# A lower bound from sets of anticommuting Pauli strings: one As–N σ bond and one N–H σ bond of the molecule N[AsH]O

The molecule AsH₄NO (SMILES N[AsH]O). Bond lengths in Å: N–As 1.84; N–H5 1.01. We keep 4 electrons in 4 atom-centred combinations of RHF/def2-SVP orbitals, and freeze the other 48. They are 1 = sp(N→H5), 2 = s(H5), 3 = sp(N→As), 4 = sp(As→N). Only the Coulomb integrals (pp|qq) and the larger exchange integrals (pq|pq) are kept, and the mean field of the others is included in h.

H = Σ h_pq E_pq + ½ Σ (pq|rs) (E_pq E_rs − δ_qr E_ps), where E_pq = a†_p↑ a_q↑ + a†_p↓ a_q↓. It is defined by these rounded integrals, in units of 10 millihartree, with h_pq = h_qp and (pq|rs) = (qp|rs) = (rs|pq). Any others are zero.
h11 = −232, h22 = −156, h33 = −233, h44 = −125, h12 = −43, h13 = −12, h14 = −3, h23 = −6, h24 = −8, h34 = −31
(11|11) = 93, (11|22) = 53, (11|33) = 69, (11|44) = 31, (22|22) = 79, (22|33) = 38, (22|44) = 23, (33|33) = 84, (33|44) = 39, (44|44) = 45
(13|13) = 6

Proved bounds are rounded outwards, and the gaps between them come from the printed numbers. Means, estimates and other approximate numbers below are rounded one at a time, so a list of them can miss its exact total in the last digit, and one that shows as zero may just be small. The bounds and gains that are used to compare choices come from unrounded coefficients, so a proof with rounded ones can differ from them. Choices that are combined are tuned again together, so their gains do not simply add.

The aim is to bound the lowest energy E with two up and two down electrons from below, mainly by using which terms of H anticommute.

## Pauli strings

Give each spin orbital a qubit, and write a string as its 4 up qubits, a dot and its 4 down qubits. The Jordan–Wigner mapping turns an occupation into (1 − Z)/2, and a hop a†_p a_q + a†_q a_p into (XZ…ZX + YZ…ZY)/2, running from p to q. With fixed numbers of up and down electrons, exchanging X and Y in a half that has an even number of each, as all of ours do, leaves a string's mean unchanged, and so does exchanging the two halves, in a ground state that is even or odd under reversing all spins. So we may add up the coefficients of such equivalent strings, and later use whichever of them is convenient. Then E is the mean, in that ground state, of
−420.75 + 35.5 ZIII·IIII + 2.5 IZII·IIII + 48 IIZI·IIII + 9.5 IIIZ·IIII + 26.5 ZZII·IIII + 31.5 ZIZI·IIII + 15.5 ZIIZ·IIII + 23.25 ZIII·ZIII + 26.5 ZIII·IZII + 34.5 ZIII·IIZI + 15.5 ZIII·IIIZ + 19 IZZI·IIII + 11.5 IZIZ·IIII + 19.75 IZII·IZII + 19 IZII·IIZI + 11.5 IZII·IIIZ + 19.5 IIZZ·IIII + 21 IIZI·IIZI + 19.5 IIZI·IIIZ + 11.25 IIIZ·IIIZ − 86 XXII·IIII − 24 XZXI·IIII − 6 XZZX·IIII − 12 IXXI·IIII − 16 IXZX·IIII − 62 IIXX·IIII + 6 XZXI·XZXI

Each string P has P² = 1, so 1 ± P = (1 ± P)²/2 is a square. Bounding every string by itself gives E ≥ −420.75 − 632.75 = −1053.5.

## A trial state

H is small enough to diagonalize numerically, so we use the ground state and its energy to choose a short trial state, allowing up to nine configurations and 36 determinants in all. For an upper bound, mix these configurations, where |20↑↓⟩ means a†_1↑ a†_1↓ a†_3↑ a†_4↓ acting on the vacuum, and so on:
φ1 = |↑↓↑↓⟩ − |↑↓↓↑⟩ − |↓↑↑↓⟩ + |↓↑↓↑⟩
φ2 = |20↑↓⟩ − |20↓↑⟩
φ3 = |↑↓20⟩ − |↓↑20⟩
φ4 = |2020⟩
φ5 = |0220⟩
φ6 = |02↑↓⟩ − |02↓↑⟩
φ7 = |↑↓02⟩ − |↓↑02⟩
φ8 = |2002⟩
φ9 = |0202⟩
The determinant |↑↓↑↓⟩ has the energy −232 − 156 − 233 − 125 + 53 + 69 + 31 + 38 + 23 + 39 − 6 = −499. By the Slater–Condon rules, the lower triangle of ⟨φi|H + 499|φj⟩ is
φ1: 12
φ2: −172, 6
φ3: −124, 0, −20
φ4: 0, −62, −86, 10
φ5: 0, 0, −86, 0, 36
φ6: −172, 0, 0, 0, −62, 138
φ7: −124, 0, 0, 0, 0, 0, 134
φ8: 0, −62, 0, 0, 0, 0, −86, 47
φ9: 0, 0, 0, 0, 0, −62, −86, 0, 153
Take ψ = 15 φ1 + 17 φ2 + 20 φ3 + 20 φ4 + 14 φ5 + 9 φ6 + 8 φ7 + 10 φ8 + 4 φ9. Then ⟨ψ|H + 499|ψ⟩ = −423480 and ⟨ψ|ψ⟩ = 3280, so E ≤ −499 − 423480/3280 ≤ −628.10.

## Using the numbers of electrons

A term c P wastes |c| + c ⟨P⟩, which we work out, like the later slacks and sums of squares, from unrounded means. In ψ, the strings with only Z waste about 353.0, because they can't all take their best signs at once, and the others waste 72.4. But the numbers of electrons are fixed, so
M↑ = ZIII·IIII + IZII·IIII + IIZI·IIII + IIIZ·IIII
is zero. So we can add ½ (M B + B M) for any B, which is the product M B without the pairs of strings that anticommute. Each string in B adds its coefficient to all its products with a single Z, so it can reduce several of them at once. We can also subtract a product (1 ± P)(1 ± P′) of commuting strings, which is a square, and wastes little if one factor nearly vanishes in ψ. We let B have a constant, each single Z and each hop with a nonzero (pq|rr), and allow every product in which P and P′ are single Z, or are ZZ that share a Z. We expect good multiples to cancel the strings whose signs are wrong for ψ, and to leave large ones with the right sign, as the next step will need those. To find the multiples, we don't use ψ, but look ahead, and tune them for a high bound together with sets of anticommuting strings of any size, with a small penalty on the products. We keep those multiples throughout, though others may suit single strings or pairs better. With multiples that were tuned numerically, together with anticommuting sets, adding
M↑ (−13.75 − 9.5 ZIII·IIII − 5.5 IZII·IIII − 13.5 IIZI·IIII − 6 IIIZ·IIII − 20 IIII·ZIII − 6.5 IIII·IZII − 14.5 IIII·IIZI − 5 IIII·IIIZ)
and subtracting
8.5(1 + ZIII·IIII)(1 + IIZI·IIII) + 3.25(1 + ZIII·IIII)(1 + IIII·ZIII) + 0.25(1 + ZIII·IIII)(1 − IIII·IIIZ) + 2.5(1 − IZII·IIII)(1 − IIII·IZII) + 0.25(1 − IZII·IIII)(1 + IIII·IIZI) + 4.75(1 + IIZI·IIII)(1 + IIII·IIZI) + 2(1 − IIIZ·IIII)(1 − IIII·IIIZ)
leaves the constant −476.75 and these strings.

| string | coefficient | mean in ψ |
| --- | --- | --- |
| ZIII·IIII | 6.5 | −0.21 |
| IZII·IIII | −6 | 0.21 |
| IIZI·IIII | 16 | −0.35 |
| ZZII·IIII | 11.5 | −1.00 |
| ZIII·IIIZ | −9.25 | −0.04 |
| IZII·IZII | 10.75 | −0.11 |
| IZII·IIZI | −1.75 | −0.04 |
| IIZI·IIZI | 1.75 | 0.00 |
| IIIZ·IIIZ | 4.25 | 0.00 |
| XXII·IIII | −86 | 0.96 |
| XZXI·IIII | −24 | 0.00 |
| XZZX·IIII | −6 | 0.00 |
| IXXI·IIII | −12 | 0.00 |
| IXZX·IIII | −16 | 0.00 |
| IIXX·IIII | −62 | 0.92 |
| XZXI·XZXI | 6 | 0.00 |

The products waste about 8.9. Now the strings with only Z waste about 47.1 and the others 72.4, and bounding each by itself gives E ≥ −476.75 − 279.75 = −756.5.

## Pairs of anticommuting strings

Two strings anticommute when the number of places at which they have different letters, neither of them I, is odd. If all the strings in A = Σ c P anticommute with each other, their cross terms cancel and A² = Σ c². So for any r ≥ √(Σ c²), r + A ≥ (r + A)²/2r ≥ 0, and the whole set costs r in place of Σ |c|. We take r to be that root, rounded up. A small term x that joins a large term z then adds only about x²/2z. So we expect a string whose mean is small to do best with a partner that is large and already has the right sign. A large string can be divided among several sets, and it is best divided in proportion to the sizes of its partners.

Searching numerically through the 53 inequivalent pairs for the best bound, and then dropping any that add little, gives these.

| set | r | slack in ψ |
| --- | --- | --- |
| 6.5 ZIII·IIII − 8.8 XXII·IIII | 10.95 | 1.12 |
| −6 IZII·IIII − 8.2 XXII·IIII | 10.17 | 1.02 |
| 10.75 IZII·IZII − 14.6 XXII·IIII | 18.14 | 2.91 |
| −32.6 XXII·IIII − 24 XZXI·IIII | 40.49 | 9.24 |
| −21.8 XXII·IIII − 16 IYZY·IIII | 27.05 | 6.15 |
| 4.25 IIIZ·IIIZ − 5.4 IIXX·IIII | 6.88 | 1.90 |
| 16 IIZI·IIII − 20.1 IIYY·IIII | 25.7 | 1.55 |
| −12 IXXI·IIII − 15.1 IIYY·IIII | 19.29 | 5.37 |
| −9.25 ZIII·IIIZ − 11.6 IIII·IIXX | 14.84 | 4.48 |
| −6 IIII·XZZX − 7.6 IIII·IIXX | 9.69 | 2.68 |
| −1.75 IZII·IIZI − 2.2 IIII·IIYY | 2.82 | 0.86 |
| 11.5 ZZII·IIII + 6 XZXI·XZXI | 12.98 | 1.48 |

That leaves, outside any set,
1.75 IIZI·IIZI
whose sizes add up to 1.75, with a slack of about 1.75 in ψ.
Hence E ≥ −476.75 − 10.95 − 10.17 − 18.14 − 40.49 − 27.05 − 6.88 − 25.7 − 19.29 − 14.84 − 9.69 − 2.82 − 12.98 − 1.75 = −677.5.

## Larger sets

The same square shows that the means of anticommuting strings obey the uncertainty relation Σ ⟨P⟩² ≤ 1. The bound above, with its best shares, would be reached if each string had the mean −c/r of its set, or ±1 outside any set. A larger set can help only if those means break the relation. Repeat the numerical search, with sets of any size. Its result includes eight larger sets. The table has the three with the largest r, and for comparison four random sets, cut to their three largest strings. The last column is what each would add alone to the pairs' bound (computed, not proved).

| source | strings | means that reach the bound | their sum of squares | the same sum in ψ | gain |
| --- | --- | --- | --- | --- | --- |
| the search | IIZI·IIII, XZXI·IIII, IXXI·IIII, IIYY·IIII | −0.62, 0.59, 0.62, 0.78 | 1.74 | 0.97 | 10.3 |
| the search | IZII·IZII, XXII·IIII, IYYI·IIII, IYZY·IIII | −0.59, 0.81, 0.62, 0.59 | 1.74 | 0.93 | 9.2 |
| the search | ZIII·IIIZ, XXII·IIII, XZXI·IIII, XZZX·IIII | 0.62, 0.81, 0.59, 0.62 | 1.77 | 0.92 | 7.0 |
| random | ZZII·IIII, XZZX·IIII, IXZX·IIII | −0.89, 0.62, 0.59 | 1.52 | 1.00 | 1.5 |
| random | ZIII·IIIZ, XXII·IIII, XZZX·IIII | 0.62, 0.81, 0.62 | 1.42 | 0.92 | 1.7 |
| random | ZIII·IIIZ, IIII·XZZX, XZXI·XZXI | 0.62, 0.62, −0.46 | 0.99 | 0.00 | 0.0 |
| random | IIII·IXXI, IIII·IIYY, XZXI·XZXI | 0.62, 0.78, −0.46 | 1.21 | 0.85 | 0.9 |

In full, that search gives these sets.

| set | r | slack in ψ |
| --- | --- | --- |
| −9.25 ZIII·IIIZ − 23.9 XXII·IIII − 6.8 XZXI·IIII − 2.7 XZZX·IIII | 26.66 | 4.09 |
| 11.5 ZZII·IIII − 3.1 XZXI·IIII − 1.2 IXXI·IIII | 11.98 | 0.48 |
| −6 IZII·IIII − 15.6 XXII·IIII − 1.8 IYYI·IIII − 4.5 IYZY·IIII | 17.41 | 1.17 |
| 10.75 IZII·IZII − 28.1 XXII·IIII − 3.2 IYYI·IIII − 8.1 IYZY·IIII | 31.33 | 3.16 |
| 4.25 IIIZ·IIIZ − 1.3 XZZX·IIII − 3.4 IXZX·IIII − 12 IIXX·IIII | 13.25 | 2.19 |
| 16 IIZI·IIII − 12.7 XZXI·IIII − 5.2 IXXI·IIII − 45.1 IIYY·IIII | 49.79 | 2.59 |
| 1.75 IIZI·IIZI − 1.4 XZXI·IIII − 0.6 IXXI·IIII − 4.9 IIYY·IIII | 5.43 | 0.91 |
| 6.5 ZIII·IIII − 18.4 XXII·IIII − 2 XZZX·IIII + 6 XZXI·XZXI | 20.52 | 1.49 |

That leaves, outside any set,
−1.75 IZII·IIZI
whose sizes add up to 1.75, with a slack of about 1.81 in ψ.
Hence E ≥ −476.75 − 26.66 − 11.98 − 17.41 − 31.33 − 13.25 − 49.79 − 5.43 − 20.52 − 1.75 = −654.87.

## Result

So −654.87 ≤ E ≤ −628.10 is proved for this Hamiltonian. The window is 26.77 wide (about 268 millihartree). Diagonalizing in floating point gives E ≈ −628.30, which isn't part of the proof.

# The same method for one As–N σ bond and one N–H σ bond of the molecule N[AsH]O with its N–As bond stretched to 2.10 Å

The molecule AsH₄NO (SMILES N[AsH]O), with its N–As bond stretched from 1.84 to 2.10 Å. Bond lengths in Å: N–H5 1.01. We keep 4 electrons in 4 atom-centred combinations of RHF/def2-SVP orbitals, and freeze the other 48. They are 1 = sp(N→H5), 2 = s(H5), 3 = sp(N→As), 4 = sp(As→N). Only the Coulomb integrals (pp|qq) and the larger exchange integrals (pq|pq) are kept, and the mean field of the others is included in h.

H = Σ h_pq E_pq + ½ Σ (pq|rs) (E_pq E_rs − δ_qr E_ps), where E_pq = a†_p↑ a_q↑ + a†_p↓ a_q↓. It is defined by these rounded integrals, in units of 10 millihartree, with h_pq = h_qp and (pq|rs) = (qp|rs) = (rs|pq). Any others are zero.
h11 = −225, h22 = −154, h33 = −218, h44 = −118, h12 = −43, h13 = −11, h14 = −2, h23 = −6, h24 = −6, h34 = −22
(11|11) = 94, (11|22) = 53, (11|33) = 68, (11|44) = 28, (22|22) = 78, (22|33) = 38, (22|44) = 21, (33|33) = 79, (33|44) = 35, (44|44) = 44
(13|13) = 6

The aim is to bound the lowest energy E with two up and two down electrons from below, mainly by using which terms of H anticommute.

## Pauli strings

Give each spin orbital a qubit, and write a string as its 4 up qubits, a dot and its 4 down qubits. With fixed numbers of up and down electrons, exchanging X and Y in a half that has an even number of each, as all of ours do, leaves a string's mean unchanged, and so does exchanging the two halves, in a ground state that is even or odd under reversing all spins. So we may add up the coefficients of such equivalent strings, and later use whichever of them is convenient. Then E is the mean, in that ground state, of
−401.25 + 32 ZIII·IIII + 3 IZII·IIII + 40.5 IIZI·IIII + 12 IIIZ·IIII + 26.5 ZZII·IIII + 31 ZIZI·IIII + 14 ZIIZ·IIII + 23.5 ZIII·ZIII + 26.5 ZIII·IZII + 34 ZIII·IIZI + 14 ZIII·IIIZ + 19 IZZI·IIII + 10.5 IZIZ·IIII + 19.5 IZII·IZII + 19 IZII·IIZI + 10.5 IZII·IIIZ + 17.5 IIZZ·IIII + 19.75 IIZI·IIZI + 17.5 IIZI·IIIZ + 11 IIIZ·IIIZ − 86 XXII·IIII − 22 XZXI·IIII − 4 XZZX·IIII − 12 IXXI·IIII − 12 IXZX·IIII − 44 IIXX·IIII + 6 XZXI·XZXI

Bounding every string by itself gives E ≥ −401.25 − 587.25 = −988.5.

## A trial state

H is small enough to diagonalize numerically, so we use the ground state and its energy to choose a short trial state, allowing up to nine configurations and 36 determinants in all. For an upper bound, mix these configurations, where |20↑↓⟩ means a†_1↑ a†_1↓ a†_3↑ a†_4↓ acting on the vacuum, and so on:
φ1 = |↑↓↑↓⟩ − |↑↓↓↑⟩ − |↓↑↑↓⟩ + |↓↑↓↑⟩
φ2 = |20↑↓⟩ − |20↓↑⟩
φ3 = |02↑↓⟩ − |02↓↑⟩
φ4 = |↑↓20⟩ − |↓↑20⟩
φ5 = |2020⟩
φ6 = |0220⟩
φ7 = |↑↓02⟩ − |↓↑02⟩
φ8 = |2002⟩
φ9 = |0202⟩
The determinant |↑↓↑↓⟩ has the energy −225 − 154 − 218 − 118 + 53 + 68 + 28 + 38 + 21 + 35 − 6 = −478. By the Slater–Condon rules, the lower triangle of ⟨φi|H + 478|φj⟩ is
φ1: 12
φ2: −172, 14
φ3: −172, 0, 130
φ4: −88, 0, 0, 2
φ5: 0, −44, 0, −86, 25
φ6: 0, 0, −44, −86, 0, 43
φ7: −88, 0, 0, 0, 0, 0, 116
φ8: 0, −44, 0, 0, 0, 0, −86, 42
φ9: 0, 0, −44, 0, 0, 0, −86, 0, 140
Take ψ = 17 φ1 + 18 φ2 + 11 φ3 + 20 φ4 + 19 φ5 + 15 φ6 + 8 φ7 + 10 φ8 + 5 φ9. Then ⟨ψ|H + 478|ψ⟩ = −397906 and ⟨ψ|ψ⟩ = 3685, so E ≤ −478 − 397906/3685 ≤ −585.97.

## Using the numbers of electrons

A term c P wastes |c| + c ⟨P⟩, which we work out, like the later slacks and sums of squares, from unrounded means. In ψ, the strings with only Z waste about 340.3, because they can't all take their best signs at once, and the others waste 62.2. But the numbers of electrons are fixed, so
M↑ = ZIII·IIII + IZII·IIII + IIZI·IIII + IIIZ·IIII
is zero. So we can add ½ (M B + B M) for any B, which is the product M B without the pairs of strings that anticommute. With multiples that were tuned numerically, together with anticommuting sets, adding
M↑ (−22.5 − 12.25 ZIII·IIII − 8.25 IZII·IIII − 10.75 IIZI·IIII − 1.75 IIIZ·IIII − 20.75 IIII·ZIII − 5.75 IIII·IZII − 13.25 IIII·IIZI − 4.25 IIII·IIIZ)
and subtracting
8(1 + ZIII·IIII)(1 + IIZI·IIII) + 5.5(1 − IZII·IIII)(1 − IIII·IZII) + 0.25(1 + IIZI·IIII)(1 + IIII·IIZI) + 5.25(1 − IIIZ·IIII)(1 − IIII·IIIZ) + 0.5(1 + IZIZ·IIII)(1 + IZII·IIIZ)
leaves the constant −453.75 and these strings.

| string | coefficient | mean in ψ |
| --- | --- | --- |
| ZIII·IIII | 1.5 | −0.17 |
| IZII·IIII | −8.5 | 0.17 |
| IIZI·IIII | 9.5 | −0.31 |
| ZZII·IIII | 6 | −1.00 |
| ZIII·ZIII | 2.75 | −0.13 |
| ZIII·IIIZ | −11 | −0.02 |
| IZII·IZII | 8.25 | −0.13 |
| IIZZ·IIII | 5 | −1.00 |
| IIZI·IIZI | 6.25 | −0.11 |
| IIIZ·IIIZ | 1 | −0.11 |
| XXII·IIII | −86 | 0.97 |
| XZXI·IIII | −22 | 0.00 |
| XZZX·IIII | −4 | 0.00 |
| IXXI·IIII | −12 | 0.00 |
| IXZX·IIII | −12 | 0.00 |
| IIXX·IIII | −44 | 0.92 |
| XZXI·XZXI | 6 | 0.00 |

The products waste about 9.2. Now the strings with only Z waste about 42.1 and the others 62.2, and bounding each by itself gives E ≥ −453.75 − 245.75 = −699.5.

## Pairs of anticommuting strings

Searching numerically through the 55 inequivalent pairs for the best bound, and then dropping any that add little, gives these.

| set | r | slack in ψ |
| --- | --- | --- |
| −8.5 IZII·IIII − 12.3 XXII·IIII | 14.96 | 1.61 |
| 2.75 ZIII·ZIII − 4 XXII·IIII | 4.86 | 0.62 |
| 8.25 IZII·IZII − 11.9 XXII·IIII | 14.49 | 1.87 |
| −31.8 XXII·IIII − 22 XZXI·IIII | 38.67 | 7.85 |
| −17.3 XXII·IIII − 12 IYYI·IIII | 21.06 | 4.29 |
| 6 ZZII·IIII − 4.7 IXZX·IIII | 7.63 | 1.63 |
| 5 IIZZ·IIII − 3.9 IXZX·IIII | 6.35 | 1.35 |
| 9.5 IIZI·IIII − 12.2 IIYY·IIII | 15.47 | 1.33 |
| 6.25 IIZI·IIZI − 8 IIYY·IIII | 10.16 | 2.11 |
| −11 ZIII·IIIZ − 14.3 IIII·IIXX | 18.05 | 5.08 |
| −4 IIII·XZZX − 5.1 IIII·IIXX | 6.49 | 1.80 |
| −3.4 IIII·IXZX − 4.4 IIII·IIXX | 5.57 | 1.52 |
| −8.7 XXII·IIII + 6 XZXI·XZXI | 10.57 | 2.14 |

That leaves, outside any set,
1.5 ZIII·IIII + IIIZ·IIIZ
whose sizes add up to 2.5, with a slack of about 2.14 in ψ.
Hence E ≥ −453.75 − 14.96 − 4.86 − 14.49 − 38.67 − 21.06 − 7.63 − 6.35 − 15.47 − 10.16 − 18.05 − 6.49 − 5.57 − 10.57 − 2.5 = −630.58.

## Larger sets

Repeat the numerical search, with sets of any size. Its result includes nine larger sets. The table has the three with the largest r, and for comparison four random sets, cut to their three largest strings. The last column is what each would add alone to the pairs' bound (computed, not proved).

| source | strings | means that reach the bound | their sum of squares | the same sum in ψ | gain |
| --- | --- | --- | --- | --- | --- |
| the search | IIZI·IIII, XZXI·IIII, IXXI·IIII, IIYY·IIII | −0.61, 0.57, 0.57, 0.79 | 1.65 | 0.94 | 5.1 |
| the search | ZIII·IIIZ, XXII·IIII, XZZX·IIII, XZXI·XZXI | 0.61, 0.82, 0.61, −0.57 | 1.75 | 0.94 | 3.9 |
| the search | IZII·IIII, XXII·IIII, IYYI·IIII, IYZY·IIII | 0.57, 0.82, 0.57, 0.61 | 1.70 | 0.97 | 6.4 |
| random | ZZII·IIII, XZZX·IIII, XZXI·XZXI | −0.79, 0.61, −0.57 | 1.32 | 1.00 | 1.2 |
| random | IIZZ·IIII, IXXI·IIII, IXZX·IIII | −0.79, 0.57, 0.61 | 1.32 | 1.00 | 1.1 |
| random | IIZZ·IIII, IXXI·IIII, XZXI·XZXI | −0.79, 0.57, −0.57 | 1.27 | 1.00 | 0.7 |
| random | XZXI·IIII, IXXI·IIII, IIYY·IIII | 0.57, 0.57, 0.79 | 1.27 | 0.85 | 0.8 |

In full, that search gives these sets.

| set | r | slack in ψ |
| --- | --- | --- |
| 2.75 ZIII·ZIII − 10.1 XXII·IIII − 3.6 XZXI·IIII − XZZX·IIII | 11.12 | 0.97 |
| 6 ZZII·IIII − 2.1 XZXI·IIII − 0.7 IXXI·IIII | 6.4 | 0.40 |
| −8.5 IZII·IIII − 23.3 XXII·IIII − 2.8 IYYI·IIII − 6.1 IYZY·IIII | 25.7 | 1.69 |
| 8.25 IZII·IZII − 22.7 XXII·IIII − 2.7 IYYI·IIII − 5.9 IYZY·IIII | 25.01 | 1.92 |
| 9.5 IIZI·IIII − 9.8 XZXI·IIII − 3.2 IXXI·IIII − 26.5 IIYY·IIII | 29.98 | 2.69 |
| 6.25 IIZI·IIZI − 6.5 XZXI·IIII − 2.1 IXXI·IIII − 17.5 IIYY·IIII | 19.8 | 3.02 |
| 1.5 ZIII·IIII − 3.6 XXII·IIII − 0.4 XZZX·IIII + 0.6 XZXI·XZXI | 3.97 | 0.23 |
| −11 ZIII·IIIZ − 26.3 XXII·IIII − 2.6 XZZX·IIII + 4.6 XZXI·XZXI | 29 | 3.69 |
| 5 IIZZ·IIII − 0.5 IXXI·IIII + 0.8 XZXI·XZXI | 5.09 | 0.09 |

That leaves, outside any set,
IIIZ·IIIZ
whose sizes add up to 1, with a slack of about 0.89 in ψ.
Hence E ≥ −453.75 − 11.12 − 6.4 − 25.7 − 25.01 − 29.98 − 19.8 − 3.97 − 29 − 5.09 − 1 = −610.82.

## Result

So −610.82 ≤ E ≤ −585.97 is proved for this Hamiltonian. The window is 24.85 wide (about 249 millihartree). Diagonalizing in floating point gives E ≈ −586.41, which isn't part of the proof.

# The same method for one As–N σ bond and one N–H σ bond of the molecule N[AsH]O with its N–As bond stretched to 2.95 Å

The molecule AsH₄NO (SMILES N[AsH]O), with its N–As bond stretched from 1.84 to 2.95 Å. Bond lengths in Å: N–H5 1.01. We keep 4 electrons in 4 atom-centred combinations of RHF/def2-SVP orbitals, and freeze the other 48. They are 1 = sp(N→H5), 2 = s(H5), 3 = sp(N→As), 4 = p(As→N). Only the Coulomb integrals (pp|qq) and the larger exchange integrals (pq|pq) are kept, and the mean field of the others is included in h. Off-diagonal elements of h that are smaller than 20 millihartree are dropped.

H = Σ h_pq E_pq + ½ Σ (pq|rs) (E_pq E_rs − δ_qr E_ps), where E_pq = a†_p↑ a_q↑ + a†_p↓ a_q↓. It is defined by these rounded integrals, in units of 10 millihartree, with h_pq = h_qp and (pq|rs) = (qp|rs) = (rs|pq). Any others are zero.
h11 = −213, h22 = −148, h33 = −188, h44 = −92, h12 = −43, h13 = −7, h23 = −3, h24 = −3, h34 = −7
(11|11) = 95, (11|22) = 53, (11|33) = 66, (11|44) = 20, (22|22) = 78, (22|33) = 39, (22|44) = 17, (33|33) = 68, (33|44) = 24, (44|44) = 39
(13|13) = 6

The aim is to bound the lowest energy E with two up and two down electrons from below, mainly by using which terms of H anticommute.

## Pauli strings

Give each spin orbital a qubit, and write a string as its 4 up qubits, a dot and its 4 down qubits. With fixed numbers of up and down electrons, exchanging X and Y in a half that has an even number of each, as all of ours do, leaves a string's mean unchanged, and so does exchanging the two halves, in a ground state that is even or odd under reversing all spins. So we may add up the coefficients of such equivalent strings, and later use whichever of them is convenient. Then E is the mean, in that ground state, of
−355 + 29.5 ZIII·IIII + 28 IIZI·IIII + 11.5 IIIZ·IIII + 26.5 ZZII·IIII + 30 ZIZI·IIII + 10 ZIIZ·IIII + 23.75 ZIII·ZIII + 26.5 ZIII·IZII + 33 ZIII·IIZI + 10 ZIII·IIIZ + 19.5 IZZI·IIII + 8.5 IZIZ·IIII + 19.5 IZII·IZII + 19.5 IZII·IIZI + 8.5 IZII·IIIZ + 12 IIZZ·IIII + 17 IIZI·IIZI + 12 IIZI·IIIZ + 9.75 IIIZ·IIIZ − 86 XXII·IIII − 14 XZXI·IIII − 6 IXXI·IIII − 6 IXZX·IIII − 14 IIXX·IIII + 6 XZXI·XZXI

Bounding every string by itself gives E ≥ −355 − 487 = −842.

## A trial state

H is small enough to diagonalize numerically, so we use the ground state and its energy to choose a short trial state, allowing up to nine configurations and 36 determinants in all. For an upper bound, mix these configurations, where |20↑↓⟩ means a†_1↑ a†_1↓ a†_3↑ a†_4↓ acting on the vacuum, and so on:
φ1 = |↑↓↑↓⟩ − |↑↓↓↑⟩ − |↓↑↑↓⟩ + |↓↑↓↑⟩
φ2 = |20↑↓⟩ − |20↓↑⟩
φ3 = |02↑↓⟩ − |02↓↑⟩
φ4 = |↑↓20⟩ − |↓↑20⟩
φ5 = |2020⟩
φ6 = |0220⟩
φ7 = |↑↓02⟩ − |↓↑02⟩
φ8 = |2002⟩
φ9 = |0202⟩
The determinant |↑↓↑↓⟩ has the energy −213 − 148 − 188 − 92 + 53 + 66 + 20 + 39 + 17 + 24 − 6 = −428. By the Slater–Condon rules, the lower triangle of ⟨φi|H + 428|φj⟩ is
φ1: 12
φ2: −172, 14
φ3: −172, 0, 132
φ4: −28, 0, 0, 32
φ5: 0, −14, 0, −86, 41
φ6: 0, 0, −14, −86, 0, 58
φ7: −28, 0, 0, 0, 0, 0, 98
φ8: 0, −14, 0, 0, 0, 0, −86, 32
φ9: 0, 0, −14, 0, 0, 0, −86, 0, 133
Take ψ = 18 φ1 + 20 φ2 + 11 φ3 + 12 φ4 + 11 φ5 + 9 φ6 + 5 φ7 + 7 φ8 + 3 φ9. Then ⟨ψ|H + 428|ψ⟩ = −227802 and ⟨ψ|ψ⟩ = 2936, so E ≤ −428 − 227802/2936 ≤ −505.58.

## Using the numbers of electrons

A term c P wastes |c| + c ⟨P⟩, which we work out, like the later slacks and sums of squares, from unrounded means. In ψ, the strings with only Z waste about 297.3, because they can't all take their best signs at once, and the others waste 39.1. But the numbers of electrons are fixed, so
M↑ = ZIII·IIII + IZII·IIII + IIZI·IIII + IIIZ·IIII
is zero. So we can add ½ (M B + B M) for any B, which is the product M B without the pairs of strings that anticommute. With multiples that were tuned numerically, together with anticommuting sets, adding
M↑ (−16.25 − 15.5 ZIII·IIII − 7.5 IZII·IIII − 12 IIZI·IIII − 20 IIII·ZIII − 6.5 IIII·IZII − 13 IIII·IIZI − 0.75 IIII·IIIZ)
and subtracting
2.25(1 + ZIII·IIII)(1 + IIZI·IIII) + 6(1 − IZII·IIII)(1 − IIII·IZII) + 3.25(1 + IIZI·IIII)(1 + IIII·IIZI) + 2.25(1 − IIIZ·IIII)(1 − IIII·IIIZ) + 0.25(1 + ZIZI·IIII)(1 − ZIII·IIIZ) + 5.5(1 − ZIIZ·IIII)(1 − ZIII·IIIZ) + 1.25(1 + IZIZ·IIII)(1 + IZII·IIIZ)
leaves the constant −410.75 and these strings.

| string | coefficient | mean in ψ |
| --- | --- | --- |
| ZIII·IIII | 11 | −0.22 |
| IZII·IIII | −4.25 | 0.22 |
| IIZI·IIII | 3 | −0.13 |
| IIIZ·IIII | −0.25 | 0.13 |
| ZZII·IIII | 3.5 | −1.00 |
| ZIII·ZIII | 3.75 | −0.11 |
| ZIII·IIIZ | −5 | 0.00 |
| IZIZ·IIII | −0.25 | 0.00 |
| IZII·IZII | 7 | −0.11 |
| IIZI·IIZI | 0.75 | −0.59 |
| IIZI·IIIZ | −1.5 | 0.59 |
| XXII·IIII | −86 | 0.96 |
| XZXI·IIII | −14 | 0.00 |
| IXXI·IIII | −6 | 0.00 |
| IXZX·IIII | −6 | 0.00 |
| IIXX·IIII | −14 | 0.75 |
| XZXI·XZXI | 6 | 0.00 |

The products waste about 7.8. Now the strings with only Z waste about 30.5 and the others 39.1, and bounding each by itself gives E ≥ −410.75 − 172.25 = −583.

## Pairs of anticommuting strings

Searching numerically through the 48 inequivalent pairs for the best bound, and then dropping any that add little, gives these.

| set | r | slack in ψ |
| --- | --- | --- |
| 11 ZIII·IIII − 16.6 XXII·IIII | 19.92 | 1.63 |
| −4.25 IZII·IIII − 6.4 XXII·IIII | 7.69 | 0.64 |
| 3.75 ZIII·ZIII − 5.7 XXII·IIII | 6.83 | 0.95 |
| −5 ZIII·IIIZ − 7.5 XXII·IIII | 9.02 | 1.84 |
| 7 IZII·IZII − 10.6 XXII·IIII | 12.71 | 1.77 |
| −21 XXII·IIII − 14 XZXI·IIII | 25.24 | 5.13 |
| −9.1 XXII·IIII − 6 IYYI·IIII | 10.9 | 2.18 |
| −9.1 XXII·IIII − 6 IYZY·IIII | 10.9 | 2.18 |
| 3 IIZI·IIII − 5 IIYY·IIII | 5.84 | 1.69 |
| −1.5 IIZI·IIIZ − 2.5 IIYY·IIII | 2.92 | 0.15 |
| 3.5 ZZII·IIII + 2.1 XZXI·XZXI | 4.09 | 0.59 |
| −6.5 IIYY·IIII + 3.9 XZXI·XZXI | 7.59 | 2.70 |

That leaves, outside any set,
−0.25 IIIZ·IIII − 0.25 IZIZ·IIII + 0.75 IIZI·IIZI
whose sizes add up to 1.25, with a slack of about 0.77 in ψ.
Hence E ≥ −410.75 − 19.92 − 7.69 − 6.83 − 9.02 − 12.71 − 25.24 − 10.9 − 10.9 − 5.84 − 2.92 − 4.09 − 7.59 − 1.25 = −535.65.

## Larger sets

Repeat the numerical search, with sets of any size. Its result includes eight larger sets. The table has the three with the largest r, and for comparison four random sets, cut to their three largest strings. The last column is what each would add alone to the pairs' bound (computed, not proved).

| source | strings | means that reach the bound | their sum of squares | the same sum in ψ | gain |
| --- | --- | --- | --- | --- | --- |
| the search | ZIII·IIII, XXII·IIII, XZXI·IIII | −0.55, 0.83, 0.55 | 1.31 | 0.96 | 3.8 |
| the search | IZII·IZII, XXII·IIII, IYYI·IIII, IYZY·IIII | −0.55, 0.83, 0.55, 0.55 | 1.61 | 0.93 | 4.2 |
| the search | ZIII·IIIZ, XXII·IIII, XZXI·XZXI | 0.55, 0.83, −0.51 | 1.26 | 0.92 | 1.0 |
| random | ZIII·IIII, XXII·IIII, XZXI·XZXI | −0.55, 0.83, −0.51 | 1.26 | 0.96 | 1.5 |
| random | ZIII·ZIII, XXII·IIII, XZXI·IIII | −0.55, 0.83, 0.55 | 1.31 | 0.93 | 1.8 |
| random | ZIII·IIIZ, IIII·IXZX, IIII·IIXX | 0.55, 0.55, 0.86 | 1.35 | 0.57 | 0.8 |
| random | IXXI·IIII, IIYY·IIII, XZXI·XZXI | 0.55, 0.86, −0.51 | 1.31 | 0.57 | 1.4 |

In full, that search gives these sets.

| set | r | slack in ψ |
| --- | --- | --- |
| 11 ZIII·IIII − 31.7 XXII·IIII − 9.1 XZXI·IIII | 34.77 | 2.02 |
| 3.75 ZIII·ZIII − 10.8 XXII·IIII − 3.1 XZXI·IIII | 11.85 | 1.08 |
| −4.25 IZII·IIII − 11.2 XXII·IIII − 1.5 IYYI·IIII − 2.3 IYZY·IIII | 12.29 | 0.64 |
| 7 IZII·IZII − 18.4 XXII·IIII − 2.5 IYYI·IIII − 3.7 IYZY·IIII | 20.19 | 1.78 |
| 0.75 IIZI·IIZI − 0.6 XZXI·IIII − 0.3 IXXI·IIII − 2 IIYY·IIII | 2.24 | 0.29 |
| −1.5 IIZI·IIIZ − 1.2 XZXI·IIII − 0.6 IXXI·IIII − 4.1 IIYY·IIII | 4.57 | 0.60 |
| −5 ZIII·IIIZ − 13.9 XXII·IIII + 3.8 XZXI·XZXI | 15.26 | 1.95 |
| 3 IIZI·IIII − 1.1 IXXI·IIII − 7.9 IIYY·IIII + 2.2 XZXI·XZXI | 8.81 | 2.48 |

That leaves, outside any set,
−0.25 IIIZ·IIII + 3.5 ZZII·IIII − 0.25 IZIZ·IIII
whose sizes add up to 4, with a slack of about 0.47 in ψ.
Hence E ≥ −410.75 − 34.77 − 11.85 − 12.29 − 20.19 − 2.24 − 4.57 − 15.26 − 8.81 − 4 = −524.73.

## Result

So −524.73 ≤ E ≤ −505.58 is proved for this Hamiltonian. The window is 19.15 wide (about 192 millihartree). Diagonalizing in floating point gives E ≈ −506.39, which isn't part of the proof.